Two bosons and an impurity in a one-dimensional trap

Two identical bosons A of mass 6 and an atom B of mass 1 move on a continuous line, each in a harmonic trap with ħ = ω = 1. Pairs repel by gδ(x − x′), with g(AA) = 1 and g(AB) = 0.5. E is the second level of even parity of the internal motion, without the centre of mass's ½.

Bounds are rounded outwards (lower ones down, upper ones up). Gaps come from the printed numbers.

In mass-scaled coordinates this is a plane oscillator, where a pair of reduced mass μ makes a δ line of strength γ = g√μ: 1√3 = 1.7321 for AA and 0.5√(6/7) = 0.46291 for AB. Each ordering fills a wedge of angle φ, with cos²φ = 3 × (6/7)/6² = 1/14 (74.50°) for AAB and cos²φ = (6/7) × (6/7)/1² = 36/49 (31.00°) for ABA. Free levels are 1, 3, 3, 5, 5, 5, 7, 7, …, and hard cores on all three pairs give 3 + 180°/74.50° in AAB, so 3 ≤ E ≤ 5.417.

In the free states with (2, 0) and (0, 2) quanta along and across AA, √π V = 1.7321 × [[1, 0], [0, 1/2]] + 2 × 0.46291 × [[171/392, 39/392], [39/392, 339/392]] ≈ [[2.136, 0.092], [0.092, 1.667]], with eigenvalues 1.650 and 2.153, so first order estimates 3 + 1.650/√π = 3.931.

Weinstein weakens each line by letting it act on only n Hermite modes. With G their free resolvent, each negative eigenvalue of 1/γ + G(ε) is a level lifted above ε. Take ε = 3.2 and the mode exp(−x²/2), which leaves 2.7 for the motion across. On one line G = Γ(−1.1)/2Γ(−0.6) = −1.3139. Between lines √π G = Σⱼ C(2j, j) 4⁻ʲ cos²ʲφ/(2j + 1 − ε):
AA and AB: −1/2.2 − (1/28)/0.2 + (3/1568)/1.8 + 0.000114/3.8 + 7.12×10⁻⁶/5.8 + …, so the whole series gives G = −0.3566
AB and the other AB: −1/2.2 − (18/49)/0.2 + (486/2401)/1.8 + 0.124/3.8 + 0.0797/5.8 + …, so G = −1.1943.
On AA and the normalized sum of the AB modes (whose coupling to AA gains √2), 1/γ + G = [[0.5774 − 1.3139, −0.5043], [−0.5043, 2.1602 − 1.3139 − 1.1943]], with eigenvalues −1.08 and −0.0018. Of three free levels under 3.2, one can stay, so E ≥ 3.2. At 3.25, [[−0.444, −0.468], [−0.468, 0.160]] lifts one of three, too few.

Rayleigh–Ritz with polynomials in each wedge's polar coordinates gives upper bounds. Gaps are relative to the shift from 3, about 0.714.
n | trial functions | lower | upper | gap | time
1 | 6 | 3.20 | 4.94 | 244% | 70 ms
2 | 15 | 3.710 | 3.746 | 5.0% | 70 ms
4 | 45 | 3.713614 | 3.713661 | 0.0066% | 0.10 s
8 | 91 | 3.7136444 | 3.7136467 | 0.00032% | 0.15 s
16 | 191 | 3.71364609 | 3.71364663 | 7.6×10⁻⁵% | 0.33 s
So 3.71364609 ≤ E ≤ 3.71364663. Eight modes give 3.225 without AA (whose trial ⟨V⟩ is 0.258) and 3.395 without AB (whose trial ⟨V⟩ is 0.229).

The same methods enclose the other low levels of this symmetry.
level | free | bounds (lower at n = 8) | all cores hard
lowest | 1 | [1.95311, 1.95380] | 1 + 180°/74.50° ≈ 3.416 in AAB
third | 3 | [3.8071, 3.8086] | 1 + 360°/74.50° ≈ 5.832 in AAB
fourth | 5 | [5.448895, 5.448929] | 1 + 180°/31.00° ≈ 6.806 in ABA
fifth | 5 | [5.666524, 5.666555] | 5 + 180°/74.50° ≈ 7.416 in AAB
sixth | 5 | [5.7189, 5.7211] | 3 + 360°/74.50° ≈ 7.832 in AAB

Scaling all couplings:
g(AA), g(AB) | lower at n = 16 | upper
0.1, 0.05 | 3.0914591 | 3.0914595
0.5, 0.25 | 3.416553 | 3.416565
2, 1 | 4.08625 | 4.08636
10, 5 | 5.09477 | 5.09544